A Delsarte–Yudin test of orthogonal simplices with 3, 4 and 5 vertices as a ground state of exp(−2r²) on S⁸

N = 12 classical particles lie on the unit sphere in ℝ⁹, and r is the chord between two. The energy E sums exp(−2r²) over all 66 pairs, and E₀ is its minimum. The candidate is the vertices of regular simplices of 3, 4 and 5 points, centred at 0 in mutually orthogonal subspaces.

Bounds are rounded outwards (lower ones down, upper ones up). Unlike other decimals, differences from a bound (also as percentages) use its printed value, and shares of the slack are rounded so that they add up.

The simplices contain 3 pairs with inner product −1/2, 6 pairs with inner product −1/3 and 10 pairs with inner product −1/4, and the other 47 pairs are orthogonal.

With t = x·y = 1 − r²/2, a pair has f(t) = exp(4t − 4). The zonal polynomials of S⁸ are P₁ = t, P₂ = (9t² − 1)/8, P₃ = (11t³ − 3t)/8, … Decimals are calculated from unrounded values, and then rounded.
t | partners n (mean) | f | P₂ | P₃
−1/2 | 1/2 | 0.00247875 | 5/32 | 1/64
−1/3 | 1 | 0.00482795 | 0 | 2/27
−1/4 | 5/3 | 0.00673795 | −7/128 | 37/512
0 | 47/6 | 0.0183156 | −1/8 | 0
So E/N = ½ Σ n f = 0.080385. The candidate's structure factors S_k = 1 + Σ n P_k are S₁ = 0, S₂ = 1/128, S₃ = 16621/13824, so it's a 1-design. Any configuration's S_k are sums of squares, and for h = Σ c_k P_k,
2E/N = 12c₀ − h(1) + Σ n (f − h) + Σ_(k≥1) c_k S_k.
A bound needs h ≤ f and c₁, c₂, … ≥ 0.

Interpolating f at its own −1/2, −1/2, −1/3, −1/3, −1/4, −1/4, 0, 0 gives Newton coefficients 0.00247875, 0.00991501, 0.0250811, 0.0373117, 0.042726, 0.0373176, 0.0310041, 0.020753, and h = 0.0413122 + 0.142606 P₁ + 0.224777 P₂ + 0.218045 P₃ + 0.145183 P₄ + 0.0686569 P₅ + 0.022 P₆ + 0.00411205 P₇. It proves E₀/N ≥ −0.1855, and misses the candidate by (c₂S₂ + c₃S₃ + c₄S₄ + c₅S₅ + c₆S₆ + c₇S₇)/2 ≈ 0.266.

In an ideal 2-design, the 11 partners would have Σt = −1, Σt² = 1/3. Radau quadrature puts them at −1 and the root of 15t + 1, with weights 0.29, 10.71. The divided differences of f at −1, −1/15, −1/15 are
order 0: 0.000335463, 0.0140285, 0.0140285
order 1: 0.0146711, 0.0561139
order 2: 0.044403
Newton's products expand as
t + 1 = 1 + P₁
(t + 1)(t + 1/15) = 8/45 + (16/15) P₁ + (8/9) P₂
So h = 0.0229004 + 0.0620343 P₁ + 0.0394693 P₂. The slack f − h = (t + 1)(t + 1/15)² f⁽³⁾(ξ)/6 is nonnegative, like every derivative of f. Hence E₀/N ≥ (12c₀ − h(1))/2 ≈ (12 × 0.0229004 − 0.124404)/2, and
0.07520 ≤ E₀/N ≤ 0.08039.

These bounds differ by 0.00519, which is 6.5% of the upper bound. Of the slack, 21.3% comes from t = −1/2, 25.1% from t = −1/3, 24.2% from t = −1/4, 26.4% from t = 0 and 3.0% from S₂. The candidate is not a ground state: numerical descent reaches a verified E/N ≤ 0.07914, which is below the candidate's E/N by 0.00125, or 24% of the gap. So 0.07520 ≤ E₀/N ≤ 0.07914.

Lower degrees give 0.070 (degree 1, contacts at −0.091).